Delsarte–Yudin bounds for 14 particles on the sphere S⁶ with the flat-topped repulsion exp(−r⁴)

N = 14 classical particles lie on the unit sphere in ℝ⁷, and r is the chord between two. The energy E sums exp(−r⁴) over all 91 pairs, and E₀ is its minimum. Particles may coincide.

Bounds, including those on the energy's second difference in N, are rounded outwards (lower ones down, upper ones up). Gaps and the slack on the trial come from the printed bounds.

Write exp(−r⁴) as f(t), with t = x·y = 1 − r²/2. The zonal polynomials of S⁶ are P₁ = t, P₂ = (7t² − 1)/6, P₃ = (3t³ − t)/2, P₄ = (33t⁴ − 18t² + 1)/16, P₅ = (143t⁵ − 110t³ + 15t)/48, … By the addition theorem, each structure factor S_k = 1 + (1/7) Σ_pairs P_k(t) is a sum of squares. For h = Σ c_k P_k,
E = 98 c₀ − 7 h(1) + Σ_pairs (f − h) + 7 Σ_(k≥1) c_k S_k,
so E₀ ≥ 98 c₀ − 7 h(1) if h ≤ f and c₁, c₂, … ≥ 0. Numerically f = 0.110 + 0.392 P₁ + 0.563 P₂ + 0.344 P₃ − 0.0617 P₄ − 0.255 P₅ − 0.160 P₆ + … The negative P₄ term rules out h = f.

Linear programs find h, and interval arithmetic proves h ≤ f. The dual optimum (uncertified) gives a particle w partners at each contact point t, and its first negative S_k shows the least degree worth trying next.
degree | t (w) with w ≥ 0.01 | f(t) | lower bound | next S_k ≤ −0.002 (k ≤ 14) | seconds
1 | −0.077 (13) | 0.01 | 0.879 | S₂ = −1.1 | 0.07
2 | −1 (1), 0 (12) | 1×10⁻⁷, 0.018 | 1.5385144 | – | 0.08

The best of 300 descents has, numerically, the same distances around every particle. Its pairs lie at t = −1 (×7), 0 (×84), where f = 1.125×10⁻⁷, 0.01832. Its S_k start 0, 0, 0, 2.8, 0, 1.6. Its verified energy gives 1.5385144 ≤ E₀ ≤ 1.5385145. Relative to the upper bound, the gap is 43% at degree 1 and under 0.0001% at 2.

A short certificate is exactly
h = 0.03663 + 0.14652 P₁ + 0.10989 P₂,
with h ≤ f proved on 17 subintervals. It has h(1) = 0.29304 against f(1) = 1, so E₀ ≥ 1.5384600. Its slack on the trial is 5.45×10⁻⁵. From unrounded values, the S_k supply under 0.1% of that. The table shares out the rest, assigning the trial's pairs to the nearest local minimum of f − h.
t | P₁, P₂ | f | h | pairs | share of slack
−1 | −1, 1 | 1×10⁻⁷ | 0.000000 | 7 | 1.4%
0 | 0, −0.167 | 0.018316 | 0.018315 | 84 | 98.6%
1 | 1, 1 | 1.000000 | 0.293040 | 0 | 0%

The same h gives E₀ ≥ 0.018315N² − 0.14652N for every N.
N | lower | upper
12 | 0.879 | 1.012
13 | 1.1904 | 1.2650
14 | 1.5384600 | 1.5385145
15 | 1.923 | 2.389
16 | 2.344 | 3.185
With the best bounds for 14, this puts E₀(15) − 2E₀(14) + E₀(13) between 0.03 and 0.58.